Magnetization curves of an Ising model on the trillium lattice, with J₁, J₂, J₃ and J₄

The infinite trillium lattice has sites (2,1,−1), (0,0,0), (−1,2,1), (1,−1,2), repeated with periods (4,0,0), (0,4,0) and (0,0,4), with metric R² = x² + y² + z². Each site has a spin σ = ±1, and H = Σ J σᵢσⱼ, counting each pair once, with couplings labelled by symmetry class.

class | R² | example | pairs per site
1 | 6 | (2,1,−1) to (0,0,0) | 3
2 | 14 | (0,0,0) to (3,2,1) | 6
3 | 16 | (0,0,0) to (4,0,0) | 3
4 | 22 | (0,0,0) to (−3,3,2) | 3

Bound the least energy per site E₀ at each magnetization M from 0 to 1/3, for (J₁, J₂, J₃, J₄) = (5, 2, 1, 3).

With spatial averages M = ⟨σ⟩ and C = ⟨σᵢσⱼ⟩, the energy per site is E = 3J₁C₁ + 6J₂C₂ + 3J₃C₃ + 3J₄C₄. An inequality that holds in every state of a small cluster can be averaged over all the cluster's symmetry images. That makes it a linear constraint on these moments in any configuration, periodic or not. Below, a, b, c, … are the values on a cluster's sites, in order, and brackets give the classes of their pairs. Coexisting domains of two structures attain the chord between their points (M, E). Kanamori's method proves a chord to be E₀ by writing E minus the chord as a sum of nonnegative terms.

For (5, 2, 1, 3), E = 15C₁ + 12C₂ + 3C₃ + 9C₄. A search of periodic cells suggests these structures, with moments (M, C₁, C₂, C₃, C₄):
I: σ = −1 only where x ≡ 1 mod 2 (4-site cell); (0, −1/3, −1/3, 1, −1/3); E = −9
II: σ = −1 only where z ≡ 0, 1 mod 5 (20-site cell); (1/5, −1/15, −1/3, 11/15, −3/5); E = −41/5
III: σ = −1 only at (2,1,−9), (2,1,−5), (2,1,−1), (0,0,0), (−13,−2,1), (−9,−2,1), (3,10,1), (3,14,1), (2,1,3), (0,0,4), (0,0,8), (0,0,12), with periods (4,0,4), (0,4,4), (12,12,−12) (36-site cell); (1/3, 0, −2/9, 2/3, −1/3); E = −11/3

On the triangle a (1,−1,−2), b (0,0,0), c (3,2,1) [ab in class 1; bc in 2; ac in 4], ⟨(a+b+c)²⟩ = 3 + 2C₁ + 2C₂ + 2C₄ ≥ 1, as the sum is odd, so L₁ = 1 + C₁ + C₂ + C₄ ≥ 0.
On the 7-site cluster a (1,−1,−2), b (−2,1,−1), c (2,1,−1), d (0,0,0), e (−1,−2,1), f (−1,2,1), g (1,−1,2) [ac, ad, bd, bf, cd, de, df, dg, eg in 1; ab, ae, be, cf, cg, fg in 2; ag, bc, ef in 3; af, bg, ce in 4], ⟨(a+b+c+d+e+f+g)²⟩ = 7 + 18C₁ + 12C₂ + 6C₃ + 6C₄ ≥ 1, so L₂ = 1 + 3C₁ + 2C₂ + C₃ + C₄ ≥ 0.
On a (2,1,−1), b (4,0,0), c (0,4,0), d (−1,2,1), e (3,2,1), f (1,−1,2), g (1,3,2), k (2,1,3), l (0,0,4), add these lines, whose means follow the arrows:
  −(a + b + c + d + f + l) − 2(e + g + k) → −12M
  2(eg + ek + gk) + ab + ae + be + cd + cg + dg + fk + fl + kl → 15C₁
  ac + ad + af + ag + bf + bk + ce + df + dk + dl + ef + gl → 12C₂
  ak + de + fg → 3C₃
  bg + ck + el → 3C₄
Over 2⁹ states the least sum is −7, so L₃ = 7 − 12M + 15C₁ + 12C₂ + 3C₃ + 3C₄ ≥ 0.
On a (3,2,−3), b (1,−1,−2), c (1,3,−2), d (2,1,−1), e (0,0,0), f (4,0,0), g (0,4,0), k (−1,2,1), l (3,2,1), m (1,3,2), add:
  −2(a + b + f + g + k + m) − 3(c + d + e + l) → −24M
  3(ac + be + cd + de + dl + fl) + 2(ad + bd + cg + df + ek + lm) → 30C₁
  3(ce + cl + el) + 2(dg + dk + dm) + ab + af + bf + ck + em + gl → 21C₂
  2(cm + eg + kl) + al + bc + ef → 9C₃
  3(ae + ag + bk + bl + cf + fm) → 18C₄
Over 2¹⁰ states the least sum is −18, so L₄ = 6 − 8M + 10C₁ + 7C₂ + 3C₃ + 6C₄ ≥ 0.
Chord I–II is not proved: E − (4M − 85/9) = 5L₁ + (5/3)L₂ + (1/9)L₃ + (1/3)L₄ ≥ 0 falls 4/9 short.
On (0,0,0), (−3,3,2) [in class 4], L₅ = ⟨(1−a)(1−b)⟩ = 1 − 2M + C₄ ≥ 0.
On the tetrahedron a (0,0,0), b (3,2,1), c (1,3,2), d (2,1,3) [bc, bd, cd in 1; ab, ac, ad in 2], ⟨(a+b+c+d−1)²⟩ = 5 − 8M + 6C₁ + 6C₂ ≥ 1, so L₆ = 2 − 4M + 3C₁ + 3C₂ ≥ 0.
On the sites of L₂, ⟨(a+b+c+d+e+f+g−2)²⟩ = 11 − 28M + 18C₁ + 12C₂ + 6C₃ + 6C₄ ≥ 1, so L₇ = 5 − 14M + 9C₁ + 6C₂ + 3C₃ + 3C₄ ≥ 0.
Chord II–III is exact, as E − (34M − 15) = 6L₅ + 2L₆ + L₇ ≥ 0.

A linear program at fixed M also bounds E₀, starting from the range that the one-site moment leaves each term alone (Fréchet's inequalities). The table gives its bound at the M of I, II and III as larger clusters are admitted, and the worst gap there, relative to the 244/25 by which II beats a random arrangement with the same M, which has E = 39/25.

M | 0 | 1/5 | 1/3 | gap
each term alone (Fréchet) | −39 | −117/5 | −13 | 307%
plus L on ≤ 3 sites | −21 | −81/5 | −13 | 123%
plus L on ≤ 4 sites | −17 | −69/5 | −23/3 | 82%
plus L on ≤ 7 sites | −9 | −41/5 | −11/3 | 0
plus L on ≤ 9 sites | −9 | −41/5 | −11/3 | 0
plus L on ≤ 10 sites | −9 | −41/5 | −11/3 | 0

The searches whose results were kept took 0.6 s, with candidate clusters and inequalities already listed.